Gap of a valence-bond solid of spin 3

An infinite chain repeats the sites A, B, C, of spins 3, 3, 3. H = Σhᵢ has P(4) + 3P(5) + P(6) on AB, P(4) + 3P(5) + P(6) on BC and 3P(4) + P(5) + 2P(6) on CA, where P(J) projects two neighbours on total spin J. Bound the bulk gap Δ.

All bounds are rounded outwards (lower ones down, upper ones up). The percentage width comes from the printed bounds, as does the percentage after “at least”, which is rounded down.

The ground state Ω has n = 3, 3, 3 spin-½ singlets on AB, BC, CA, which caps J at 3, 3, 3, and is unique by the AKLT argument. With x = Sᵢ·Sᵢ₊₁:
AB, BC: J = 0, 1, 2, 3, 4, 5, 6 has x = −12, −11, −9, −6, −2, 3, 9, so h = (x + 12)(x + 11)(x + 9)(x + 6)(x² − 19x + 93)/340200
CA: J = 0, 1, 2, 3, 4, 5, 6 has x = −12, −11, −9, −6, −2, 3, 9, so h = (x + 12)(x + 11)(x + 9)(x + 6)(51x² − 623x + 1520)/2494800

Upper bounds. The single mode ΣuᵢSᵢᶻΩ is orthogonal to Ω. Sᵢᶻ raises a bond's total spin J by at most 1, so the bond costs K|uᵢ − uᵢ₊₁|², with K the product of the top J's probability, the mean squared matrix element and the first penalty. Correlations are ⟨SᵢᶻSⱼᶻ⟩ = (Sᵢ+1)(Sⱼ+1)/3 times −n/(n+2) for each bond between.
bond | J: probability | squared element | K | −n/(n+2)
AB | 0: 1/7, 1: 12/35, 2: 12/35, 3: 6/35 | 3 → 4: 11/7 | 66/245 | −3/5
BC | 0: 1/7, 1: 12/35, 2: 12/35, 3: 6/35 | 3 → 4: 11/7 | 66/245 | −3/5
CA | 0: 1/7, 1: 12/35, 2: 12/35, 3: 6/35 | 3 → 4: 11/7 | 198/245 | −3/5
For uᵢ = (−1)ⁱ a cell has energy 264/49 and squared norm 60, so Δ ≤ 22/245. Multiplying uᵢ by 1, 5, 1 on A, B, C changes these to 792/35 and 16220/49, so Δ ≤ 0.0684. Optimizing a plane wave that alters Ω's matrix-product tensors on 1, 2 sites (36, 228 parameters, 0.2 s) gives Δ ≤ 0.0684, 0.0451 at a phase per cell of π. On 1 site, waves with Sᶻ = 0, 1, 2 give 0.0684, 0.0684, 0.189.

On three sites the penalized spins of the two bonds overlap by 6j symbols. The lowest sectors of h₁ + h₂ with several states in which both bonds can be penalized:
sites | total spin | bond spins | overlaps | least nonzero level
ABC | 2 | 4,5 × 4,5 | [[1/2,1/7], [1/7,1/42]] | (196E² − 672E + 275)(196E² − 896E + 891) = 0, E = (24 − √301)/14
ABC | 3 | 4,5,6 × 4,5,6 | [[97/154,17√11/154,3√13/154], [17√11/154,3/28,√143/924], [3√13/154,√143/924,1/924]] | (8232E³ − 33320E² + 29876E − 4719)(8232E³ − 49000E² + 82012E − 41173) = 0, E = 0.2006
ABC | 4 | 4,5,6 × 4,5,6 | [[9/22,13√429/462,√195/66], [13√429/462,23/84,√55/132], [√195/66,√55/132,1/132]] | (1176E³ − 4424E² + 3484E − 143)(1176E³ − 7336E² + 11268E − 5005) = 0, E = 0.04341
ABC | 5 | 4,5,6 × 4,5,6 | [[−23/154,2√11/11,3√10/22], [2√11/11,1/2,√110/66], [3√10/22,√110/66,1/33]] | (84E² − 304E + 247)(84E³ − 536E² + 671E − 182) = 0, E = 0.3794
BCA | 2 | 4,5 × 4,5 | [[1/2,1/7], [1/7,1/42]] | 0.6187
BCA | 3 | 4,5,6 × 4,5,6 | [[97/154,17√11/154,3√13/154], [17√11/154,3/28,√143/924], [3√13/154,√143/924,1/924]] | 0.2523
BCA | 4 | 4,5,6 × 4,5,6 | [[9/22,13√429/462,√195/66], [13√429/462,23/84,√55/132], [√195/66,√55/132,1/132]] | 0.04692
BCA | 5 | 4,5,6 × 4,5,6 | [[−23/154,2√11/11,3√10/22], [2√11/11,1/2,√110/66], [3√10/22,√110/66,1/33]] | 0.5261
CAB has the same least levels as BCA.
Over all sectors, listed or not, the nonzero levels are at least 0.0434 on ABC; 0.0469 on BCA and CAB. As H² ≥ Σ(hᵢ + hᵢ₊₁)² − Σhᵢ², and h² is at most its largest weight times h, H² ≥ γH holds with γ, set by AB, equal to 0.0469 + 0.0434 − 3, which is not positive.

Lower bounds. Let εₘ be the least nonzero level of m consecutive terms with open ends. Terms more than 1 apart commute, so their products are ≥ 0, and ‖h‖ ≤ 3. Squaring the block and adding its translates, as Knabe did, then gives Δ ≥ (mεₘ − 3)/(m − 1), which no length below makes positive. More flexibly, a semidefinite program makes Σᵢⱼhᵢhⱼ/(m − |i − j|) − γΣhᵢ/m + Y⊗1 − 1⊗Y ≥ 0 on the block, where Y acts on the excited states of m − 1 terms, within each total spin. Over all translates Y cancels and only distant products are missing, so H² ≥ γH and Δ ≥ γ.
m | largest matrix | εₘ ≥ | its total spin and sites | unknowns in Y | γ | seconds
2 | 7 | 0.0434 | 4, ABC | 9 | fails (≈ −1.6) | 0.09
3 | 33 | 0.0422 | 1, BCAB | 270 | fails (≈ −0.18) | 0.6
4 | 189 | 0.0435 | 4, CABCA | 8679 | 0.0134 | 123

What mattered at m = 4. Each version of that inequality is limited by a worst block state (uncertified), whose products at distance 0, 1, … add up to about the best γ, in units of its energy. With Y = 0 it has 15, 35, 35, 15% of its energy on successive terms (averaged over degenerate states), whereas Y forces equal shares, on average over where the block starts.
version | % of its energy in the leading parts of h | products by distance | γ
Y = 0 | CA(4): 34, AB(4): 25, BC(4): 25, AB(5): 6, the rest: 10 | 1.937, −2.501, 0.186, 0.016 | none
no products beyond distance 1 | AB(4): 22, BC(4): 22, CA(4): 19, CA(5): 14, the rest: 23 | 1.786, −2.284 | none
full | AB(4): 34, BC(4): 34, CA(4): 14, CA(5): 7, the rest: 11 | 1.4791, −1.7282, 0.2530, 0.0095 | 0.0134

So 0.0134 ≤ Δ ≤ 0.0451, a width of 70% of the upper bound. The bound from the best explicit u above is too high by at least 51%.